Two qubits with XX coupling, and two modes with bond and transverse coupling

With Pauli matrices X, Y, Z and untruncated oscillators a and b, in units of a's quantum,
H = 0.5(Z₁ + Z₂) + X₁X₂ + a†a + b†b + 0.6X₁X₂(a + a†) + 0.5(X₁ − X₂)(b + b†).
Bound the ground energy E from below, by sums of squares and by constraints on the ground state's moments.

Bounds are rounded outwards (lower ones down, upper ones up). Gaps and percentages come from the printed numbers, unless stated otherwise.

H is real and commutes with Z₁Z₂(−1)^(b†b) and the relabelling (2 → 1, 1 → 2, b → −b). A Ritz state with up to 12 quanta gives E ≤ −2.48328, which is S ≈ 1.07 below the uncoupled level at −1.414. Dropping the squares A†A with A = 0.6X₁X₂ + a and A†A with A = 0.5(X₁ − X₂) + b leaves −0.86 + 0.5(Z₁ + Z₂) + 1.5X₁X₂, so E ≥ −2.6628, a gap of 0.17 S.

Any other squares A†A may be dropped too, if what remains acts on the qubits alone. Letting A combine a, a†, b, b† and qubit operators of the same symmetry gives −2.5252, closing 77% of that gap. Further terms in A, the best pair first, with the runners-up in brackets:
X₁X₂b and X₁X₂b†: −2.5000, 91% closed (in their place, the pair with Z₁Z₂b would reach about −2.5109 and that with Y₁Y₂b −2.5114).
X₁X₂a and X₁X₂a†: −2.4937, 94% closed (in their place, the pair with Z₁Z₂a would reach about −2.4958 and that with Y₁Y₂a −2.4960).

Pruned and rounded, such a certificate is H = R + Σ Qᵢⱼvᵢ†vⱼ, with Q positive semidefinite and given by its lower triangle:
v = (1, Z₁ + Z₂, X₁X₂, a, a†, X₁X₂a, X₁X₂a†),
Q = [0.833; 0.159, 0.034; 0.399, 0.093, 0.33; −0.364, −0.047, −0.071, 0.418; 0.228, 0.047, 0.132, −0.07, 0.068; 0.302, 0.049, −0.004, −0.07, 0.07, 0.439; 0.237, 0.049, 0.14, −0.07, 0.07, 0.07, 0.075].
v = (X₁ − X₂, X₁Z₂ − Z₁X₂, b, b†, X₁X₂b, X₁X₂b†),
Q = [0.252; 0.091, 0.034; 0.25, 0.091, 0.25; −0.25, −0.091, −0.249, 0.25; −0.25, −0.091, −0.249, 0.249, 0.25; −0.25, −0.091, −0.249, 0.249, 0.249, 0.25].
Expanding reproduces H's terms with oscillators, for example:
X₁b: 0.25 − 0.25 + 0.25 + 0.25 = 0.5
X₁X₂a: 0.302 + 0.237 − 0.071 + 0.132 = 0.6
a†a: 0.418 + 0.068 + 0.439 + 0.075 = 1
b†b: 0.25 + 0.25 + 0.25 + 0.25 = 1
a: −0.364 + 0.228 − 0.004 + 0.14 = 0
Z₁a: −0.047 + 0.047 = 0
iY₁b: 0.091 − 0.091 = 0
iX₁Y₂a: 0.049 − 0.049 = 0
X₁Z₂b: 0.091 − 0.091 = 0
a²: −0.07 + 0.07 = 0
What remains is R = −2.446 + 0.068(X₁X₂ + Y₁Y₂ − Z₁Z₂), whose lowest eigenvalue gives E ≥ −2.514. This short version closes 83% of the first gap.

Allowing every A that is linear in the oscillators is the same as minimizing ⟨H⟩ over moments of degree 2 with all ⟨A†A⟩ ≥ 0, and gives −2.4900. An eigenstate also has ⟨[H, O]⟩ = 0, which that optimum violates. Of the most violated cases, these four gain most, with shares from unrounded bounds:
[H, X₁Z₂b] = −0.5Z₂ + 0.5iX₁Y₂ − 2iY₂b − X₁Z₂b + iY₁Z₂b − 1.2i(Y₂ab + Y₂a†b) + i(X₁Y₂b² + X₁Y₂b†b) has the mean −0.14. Imposed alone, it closes 32% of what is left.
[H, iY₁b] = −0.5Z₁ + 0.5iY₁X₂ + X₁b − iY₁b − 2Z₁X₂b − Z₁b² − Z₁b†b − 1.2(Z₁X₂ab + Z₁X₂a†b) has the mean 0.14. Imposed alone, it closes 16% of what is left.
[H, X₁X₂b²] = X₁b − X₂b − 2X₁X₂b² + i(X₁Y₂b² + Y₁X₂b²) has the mean −0.10. Imposed alone, it closes 10% of what is left.
[H, X₁X₂a²] = −1.2a − 2X₁X₂a² + i(X₁Y₂a² + Y₁X₂a²) has the mean −0.011. Imposed alone, it closes under 1% of what is left.
A ground state has ⟨O†[H, O]⟩ ≥ 0 as well, since O cannot lower its energy. The cases that limit the fourth moments are
O = a²: ⟨1.2X₁X₂a†²a + 2a†²a²⟩ ≤ 0.
O = ab: ⟨0.5(X₁a†b†a − X₂a†b†a) + 0.6X₁X₂a†b†b + 2a†b†ab⟩ ≤ 0.
O = b²: ⟨X₁b†²b − X₂b†²b + 2b†²b²⟩ ≤ 0.

In the table O runs over the products whose commutator fits the degree, and ⟨Oᵢ†[H, Oⱼ]⟩ is a positive matrix. A row keeps the bound from a subset of its constraints if that came out higher.
constraints | moments | lower bound | gap/S | time
degree 2: squares | 44 | −2.4900 | 0.0063 | 10 ms
and [H, O] | 44 | −2.4865 | 0.0030 | 10 ms
and O†[H, O] | 44 | −2.4860 | 0.0025 | 40 ms
degree 4: squares alone | 189 | −2.4900 | 0.0063 | 0.1 s
and O†[H, O] for O = a², ab, b² | 189 | −2.48424 | 9.0e-4 | 90 ms
and [H, O] | 189 | −2.48373 | 4.2e-4 | 0.1 s
and O†[H, O] | 189 | −2.48373* | 4.2e-4 | 0.5 s
*Proved, but the solver was too inaccurate to tell whether these constraints give more.
Squares of degree 4 alone gain nothing, as their quartic terms cannot cancel. The solver's residuals are bounded with the ground state's ‖aᵏψ‖ ≤ 0.6ᵏ and ‖bᵏψ‖ ≤ 1, which follow from taking those powers for O. Maximizing ⟨H⟩ under the last row's constraints gives E ≤ −2.4815 with no trial state.

With ⟨H⟩ held below the Ritz bound, the sixth row encloses these moments of the equal mixture of ground states:
moment | first row's optimum (uncertified) | proved
⟨Z₁⟩ | −0.262 | [−0.255, −0.252]
⟨X₁X₂⟩ | −0.942 | [−0.9414, −0.9403]
⟨X₁b⟩ | −0.923 | [−0.915, −0.912]
⟨X₁X₂a⟩ | −0.546 | [−0.5454, −0.5446]
⟨a²⟩ | 0.328 | [0.3268, 0.3273]
⟨a†a⟩ | 0.322 | [0.3203, 0.3212]
⟨b†b⟩ | 0.894 | [0.870, 0.874]